Weighted clusters for the spin-1/2 Heisenberg model in a field on a modulated face-centred cubic lattice, J = (1, 0.6), h = 5

Spins 1/2 sit on an infinite face-centred cubic lattice with a periodic pattern of couplings. Its 3D cell has four sites (A1 to A3, B), and A2(1,0,0) is A2 shifted by (1,0,0) cells. Each cell's 24 bonds form two symmetry classes:
class 1, J₁ = 1: A1–A2, A1–A2(1,0,0), A1–A2(0,−1,0), A1–A2(1,−1,0), A1–A3, A1–A3(1,0,0), A1–A3(0,0,−1), A1–A3(1,0,−1), A2–A3, A2–A3(0,1,0), A2–A3(0,0,−1), A2–A3(0,1,−1) (making a connected net)
class 2, J₂ = 0.6: A1–B, A1–B(0,−1,0), A1–B(0,0,−1), A1–B(0,−1,−1), A2–B, A2–B(−1,0,0), A2–B(0,0,−1), A2–B(−1,0,−1), A3–B, A3–B(−1,0,0), A3–B(0,−1,0), A3–B(−1,−1,0) (making a connected net)
H = Σ J Sᵢ·Sⱼ − h Σ Sᶻᵢ counts each bond once, with h = 5 and ħ = 1. Bound the ground-state energy per site, e.

Bounds are rounded outwards (lower ones down, upper ones up), and the levels in the term-by-term sum down; a tiny safety margin can shift even round values. Gaps and percentages come from the printed numbers.

Let c₁, c₂ be the means of ⟨S·S⟩ over each class and m(A), m(B) those of ⟨Sᶻ⟩ over each letter's sites. Then e = 3c₁ + 1.8 c₂ − 3.75 m(A) − 1.25 m(B). Let each bond take the field (25/52)|J| from an A site and (25/36)|J| from a B site. One bond splits by its total Sᶻ, with levels −0.75, 0.25, −3/13, 19/26 in class 1; −0.15 ± √(0.3² + (5/78)²), −79/390, 98/195 in class 2. Term by term, e ≥ −3 × 0.75 − 3 × 0.4568 = −3.6204.

Any state bounds e from above. These repeat a unit along the given cell vectors, perhaps with commuting or disjoint gates on top, so that interval arithmetic can evaluate them on the infinite lattice.
optimized unit | repeated by | e ≤
four unentangled spins | (1,0,0) (0,1,0) (0,0,1) | −1.4512
four spins with 24 commuting gates exp(−iθSᶻSᶻ), one a bond, in local axes | (1,0,0) (0,1,0) (0,0,1) | −1.5043
one 16-site cluster | (1,1,0) (1,0,−2) (1,−1,0) | −1.4870
one 16-site cluster joined by four 4-site gates | (1,0,1) (1,0,−1) (0,2,0) | −1.5048

For Anderson's cluster bound, spread one cell's total couplings, 12 for c₁, 7.2 for c₂, −15 for m(A) and −5 for m(B), over the matching terms in a cluster, to make an operator W. Averaged over its symmetry copies, ⟨W⟩ = 4e in the ground state, so e ≥ λ/4 for its lowest eigenvalue λ. The weights can be tuned, and other terms added with weights that cancel over equivalent places, since neither changes that average. These are six of 50 clusters tried with tuned weights, each the best trade-off of bound and simplicity in its size range, except V, picked as a weaker contrast:
I, a tetrahedron with one of its 24 neighbours: A1, A2, A3, B, A2(0,−1,0)
II, a tetrahedron with three of its 24 neighbours: A1, A2, A3, B, A1(−1,0,0), A2(0,−1,0), A3(0,0,−1)
III, a class-1 triangle with six of its 22 neighbours: A1, A2, A3, A1(−1,0,0), A2(0,−1,0), A3(0,0,−1), B(−1,0,0), B(0,−1,0), B(0,0,−1)
IV, a class-1 triangle with nine of its 22 neighbours: A1, A2, A3, A1(−1,0,0), A2(0,−1,0), A3(0,0,−1), B(−1,0,0), B(0,−1,0), B(0,0,−1), B(−1,−1,0), B(−1,0,−1), B(0,−1,−1)
V, a class-1 square with eight of its 26 neighbours: A1, A2, A1(−1,0,0), A2(0,−1,0), B, B(−1,0,0), B(0,−1,0), B(0,0,−1), B(−1,−1,0), B(−1,0,−1), B(0,−1,−1), B(−1,−1,−1)
VI, a class-1 square with ten of its 26 neighbours: A1, A2, A1(−1,0,0), A2(0,−1,0), A3, A3(0,0,−1), B, B(−1,0,0), B(0,−1,0), B(0,0,−1), B(−1,−1,0), B(−1,0,−1), B(0,−1,−1), B(−1,−1,−1)

The table has certified lower bounds on e, with the number of free weights in brackets. The gap is from a row's best bound to the best trial state's energy, relative to that energy's magnitude, 1.5048.
cluster | sites | bonds by class | equal weights | tuned weights | added pair terms | added three-site terms | gap | seconds
I | 5 | 5+3 | −1.8626 | −1.7305 (5) | −1.7289 (11) | −1.7190 (20) | 14% | 0.2
II | 7 | 12+3 | −1.7356 | −1.6393 (3) | −1.6362 (7) | −1.6325 (20) | 8.5% | 0.5
III | 9 | 12+9 | −1.6278 | −1.6249 (4) | −1.6234 (12) | −1.6211 (49) | 7.7% | 0.9
IV | 12 | 12+18 | −1.6167 | −1.6162 (2) | −1.6156 (8) | −1.6134 (42) | 7.2% | 3
V | 12 | 4+16 | −2.1347 | none free | −2.1340 (4) | −2.1328 (23) | 42% | 4
VI | 14 | 12+24 | −1.6130 | none free | none free | not run | 7.2% | 2
The 9 sites of III beat the 12 of V by 0.5117.

Number the sites of IV from 1 to 12. Each row's terms share its weight evenly.
for | terms | equal weight | mean in a ground state of that W | tuned weight
c₁ | 1–2, 1–3, 2–3, 4–5, 4–6, 5–6 | 6 | −0.166 | 5.8
c₁ | 1–5, 1–6, 2–4, 2–6, 3–4, 3–5 | 6 | −0.142 | 6.2
c₂ | 1–8, 1–9, 2–7, 2–9, 3–7, 3–8, 4–10, 4–11, 5–10, 5–12, 6–11, 6–12 | 4.8 | 0.066 | 4.8
c₂ | 1–12, 2–11, 3–10, 4–7, 5–8, 6–9 | 2.4 | 0.061 | 2.4
m(A) | 1, 2, 3, 4, 5, 6 | −15 | 0.175 | −15
m(B) | 7, 8, 9, 10, 11, 12 | −5 | 0.491 | −5
Equal weights let c₁ be −0.166 on 1–2 but −0.142 on the equivalent 1–5. Tuning gives these two terms the weights 0.97 and 1.0, and both means become −0.155 in a mixture of the tuned W's lowest states. For total Sᶻ = 2, 3, 4, 5, 6, W's lowest levels are −5.5080, −5.9597, −6.4649, −6.3000, −5.2000, and no other sector goes below the least of them. With these rounded weights, interval Cholesky factorization proves W ≥ −6.4649, so e ≥ −1.6163. The table's −1.6162 comes from a separate certificate, with the weights tuned to seven decimals.

That optimum still tells apart operators that the lattice makes equivalent. Added terms equalize the set below, the best of up to four tried, using one of the six further free weights.
added terms | mean beforehand | weight
Sᶻ₁Sᶻ₂, Sᶻ₁Sᶻ₃, Sᶻ₂Sᶻ₃, Sᶻ₄Sᶻ₅, Sᶻ₄Sᶻ₆, Sᶻ₅Sᶻ₆ | −0.060 | 2.86
Sᶻ₁Sᶻ₅, Sᶻ₁Sᶻ₆, Sᶻ₂Sᶻ₆, Sᶻ₂Sᶻ₄, Sᶻ₃Sᶻ₄, Sᶻ₃Sᶻ₅ | −0.061 | −2.86
The six earlier weights are now 5.28, 6.72, 4.78, 2.42, −15, −5. With this rounding, W ≥ −6.4625, so e ≥ −1.6157, a gain of 0.0006. The table's −1.6156 comes from a separate certificate, with all eight free weights tuned to seven decimals.

The best lower bound is the table's entry for VI with equal weights, whose certificate isn't printed. So −1.6130 ≤ e ≤ −1.5048, which is 0.0536 to 0.1618 below the unentangled state's −1.4512. Diagonalizing 16 sites with periods (1,1,1) (1,1,−1) (1,−1,1) gives an uncertified −1.5250.
uncertified mean | optimum of cluster VI | best trial state | difference × coefficient in e
c₁ | −0.1569 | −0.0365 | 0.3612
c₂ | 0.0701 | 0.1328 | 0.1129
m(A) | 0.1733 | 0.2696 | −0.3611
m(B) | 0.4951 | 0.4987 | −0.0045
The last column adds up to 0.1085, which differs from cluster VI's gap of 0.1082 owing to rounding.

Retuning cluster IV, without added terms, at other values of h gives these bounds, beside its uncertified means:
h | e ≥ | c₁ | c₂ | m(A) | m(B)
2 | −1.0162 | −0.24 | −0.02 | 0.01 | 0.49
3 | −1.1457 | −0.24 | −0.02 | 0.01 | 0.49
4 | −1.3631 | −0.16 | 0.07 | 0.17 | 0.50
6 | −1.9501 | 0.00 | 0.17 | 0.33 | 0.50
7 | −2.3251 | 0.00 | 0.17 | 0.33 | 0.50
9 | −3.3001 | 0.25 | 0.25 | 0.50 | 0.50
Used as a trial state at another h, the original ground state has energy e + (−0.75 m(A) − 0.25 m(B))(h − 5), which can't be below that row's bound. Since e ≤ −1.5048, h = 7 gives 0.75 m(A) + 0.25 m(B) ≤ (−2.3251 + 1.5048)/(−2) ≤ 0.411 and h = 3 gives 0.75 m(A) + 0.25 m(B) ≥ (−1.1457 + 1.5048)/2 ≥ 0.179.